Free energy of the six-state Potts antiferromagnet on the pyrochlore lattice

The infinite pyrochlore lattice has sites A, B, C and D in each cell (x,y,z). The bonds are A–B, A–B(−1,0,0), A–C, A–C(0,−1,0), A–D, A–D(0,0,−1), B–C, B–C(1,−1,0), B–D, B–D(1,0,−1), C–D, C–D(0,1,−1) and their translates, where a bare letter means cell 0. Each site has one of the colours a, b, c, d, e, f, and δᵢⱼ is 1 for equal colours and 0 otherwise. The Boltzmann weight has a factor (1/10)^δᵢⱼ for each bond. Z sums these weights on a box of N sites with free boundaries. Bound p = lim (ln Z)/N, which is −βf per site.

Bounds are rounded outwards (lower ones down, upper ones up). Gaps and percentages come from the printed numbers.

The best product state found is uniform. By Gibbs–Bogoliubov, p is at least any state's entropy plus its mean log weight, here ln 6 + (1/2) ln(1/10), so p ≥ 0.6404.

Order the sites by z, then y, then x, then letter, and write the weight as a product of one factor W per site, which depends on that site and on a few earlier ones, its shield. Summing over the last site turns its W into a number R(shield), and so on backwards, so each site multiplies Z by between min R and max R. Moving a positive factor from some sites in one W to their translates in another leaves p unchanged, and can make R more even. Each site is numbered 0, and its shield 1, 2, … is the first k of its list.
A: B(−1,0,0), C(0,−1,0), D(0,0,−1), D(0,1,−1), C(1,−1,0), D(1,0,−1), D(1,1,−1), D(−1,0,0)
B: A, C(1,−1,0), D(1,0,−1), D(0,1,−1), D(1,1,−1), C(2,−1,0), D(2,0,−1), D(1,−1,0)
C: B, A, D(0,1,−1), D(0,2,−1), D(−1,2,−1), D(1,1,−1), C(−1,0,0), D(−1,1,−1)
D: C, B, A, D(−1,0,0), D(1,−1,0), D(0,−1,0), D(1,1,−1), D(2,−1,0)
Shield states are listed up to permuting the colours.

With nothing moved, only the sites that interact with site 0 matter.
A: W = (1/10)^(δ₀₁ + δ₀₂ + δ₀₃), so R(aaa) = 0.001 + 5 = 5.001, R(aab) = R(aba) = R(abb) = 0.010 + 0.100 + 4 = 4.110, R(abc) = 3×0.100 + 3 = 3.300.
B: W = (1/10)^(δ₀₁ + δ₀₂ + δ₀₃), so R(aaa) = 0.001 + 5 = 5.001, R(aab) = R(aba) = R(abb) = 0.010 + 0.100 + 4 = 4.110, R(abc) = 3×0.100 + 3 = 3.300.
C: W = (1/10)^(δ₀₁ + δ₀₂ + δ₀₃), so R(aaa) = 0.001 + 5 = 5.001, R(aab) = R(aba) = R(abb) = 0.010 + 0.100 + 4 = 4.110, R(abc) = 3×0.100 + 3 = 3.300.
D: W = (1/10)^(δ₀₁ + δ₀₂ + δ₀₃), so R(aaa) = 0.001 + 5 = 5.001, R(aab) = R(aba) = R(abb) = 0.010 + 0.100 + 4 = 4.110, R(abc) = 3×0.100 + 3 = 3.300.
Hence, rounding outwards, 3.300 × 3.300 × 3.300 × 3.300 ≤ e^(4p) ≤ 5.001 × 5.001 × 5.001 × 5.001, and 1.193 ≤ p ≤ 1.610.

At k = 3, move factors from 1,2 of A to 0,2 of B; 1,3 of A to 0,3 of B; 2,3 of A to 0,3 of C; 2,3 of B to 0,3 of C; 1,2 of C to 0,1 of B; 2,3 of D to 0,1 of B; 1,2 of D to 0,1 of C and 1,3 of D to 0,2 of C.
A: W = (1/10)^(δ₀₁ + δ₀₂ + δ₀₃) · (7/8)^(δ₁₂ + δ₁₃ + δ₂₃), so R(aaa) = 0.0007 + 5×0.6699 ≈ 3.350, R(aab) = R(aba) = R(abb) = 0.0088 + 0.0875 + 4×0.8750 ≈ 3.596, R(abc) = 3×0.100 + 3 = 3.300.
B: W = (1/10)^(δ₀₁ + δ₀₂ + δ₀₃) · (8/7)^(δ₀₁ + δ₀₂ + δ₀₃) · (9/11)^(−δ₀₁ + δ₂₃), so R(aaa) = 0.00149 + 5×0.81818 ≈ 4.092, R(aab) = R(aba) = 0.016 + 0.114 + 4 = 4.130, R(abb) = 0.1143 + 0.0107 + 4×0.8182 ≈ 3.398, R(abc) = 0.140 + 2×0.114 + 3 = 3.368.
C: W = (1/10)^(δ₀₁ + δ₀₂ + δ₀₃) · (8/7)^(δ₀₁ + δ₀₂ + δ₀₃) · (11/9)^(δ₀₃ − δ₁₂), so R(aaa) = 0.00149 + 5×0.81818 ≈ 4.092, R(aab) = 0.0107 + 0.1143 + 4×0.8182 ≈ 3.398, R(aba) = R(abb) = 0.016 + 0.114 + 4 = 4.130, R(abc) = 2×0.114 + 0.140 + 3 = 3.368.
D: W = (1/10)^(δ₀₁ + δ₀₂ + δ₀₃) · (7/8)^(δ₁₂ + δ₁₃ + δ₂₃), so R(aaa) = 0.0007 + 5×0.6699 ≈ 3.350, R(aab) = R(aba) = R(abb) = 0.0088 + 0.0875 + 4×0.8750 ≈ 3.596, R(abc) = 3×0.100 + 3 = 3.300.
Hence, rounding outwards, 3.300 × 3.368 × 3.368 × 3.300 ≤ e^(4p) ≤ 3.597 × 4.131 × 4.131 × 3.597, and 1.204 ≤ p ≤ 1.350.

Next, arbitrary moved factors are optimized for each side separately, the lower one by a local search. The upper bound is then the Markov entropy decomposition, which replaces the entropy per site by that of a site given its shield. Gaps are relative to Δ = p − 0.6405, the gain over uniformly random states, which is 0.603 at the midpoint of the best bounds.
k | shield states | p ≥ | p ≤ | gap/Δ | time
3 | 20 | 1.209 | 1.308 | 16% | 0.2 s
4 | 60 | 1.212 | 1.283 | 12% | 0.2 s
5 | 208 | 1.220 | 1.280 | 10% | 0.4 s
6 | 812 | 1.221 | 1.256 | 5.8% | 0.6 s
7 | 3,504 | 1.229 | 1.253 | 4.0% | 2 s
8 | 16,444 | 1.236 | 1.251 | 2.5% | 17 s

The Bethe approximation, 1.3042, lies 8.8% of Δ above the best upper bound. At k = 5, the upper bound is 1.610 with nothing moved, no better with one-site factors, 1.281 with pairs and 1.280 with triples, as with all factors.

The local distribution that attains the k = 8 upper bound has, uncertified, ⟨δᵢⱼ⟩ = 0.027, against 0.167 in the product state. With the weight (1/10)^(δᵢⱼ) changed to w^(δᵢⱼ), w = 2/25 gives p ≤ 1.235 and w = 1/8 gives p ≤ 1.271. As p is convex in ln w, with slope 3⟨δᵢⱼ⟩, chords to p ≥ 1.236 prove 0.001 ≤ ⟨δᵢⱼ⟩ ≤ 0.053, averaged over bonds. For the entropy s = p − 3⟨δᵢⱼ⟩ ln(1/10) that means 1.24 ≤ s ≤ 1.62, out of ln 6 = 1.792.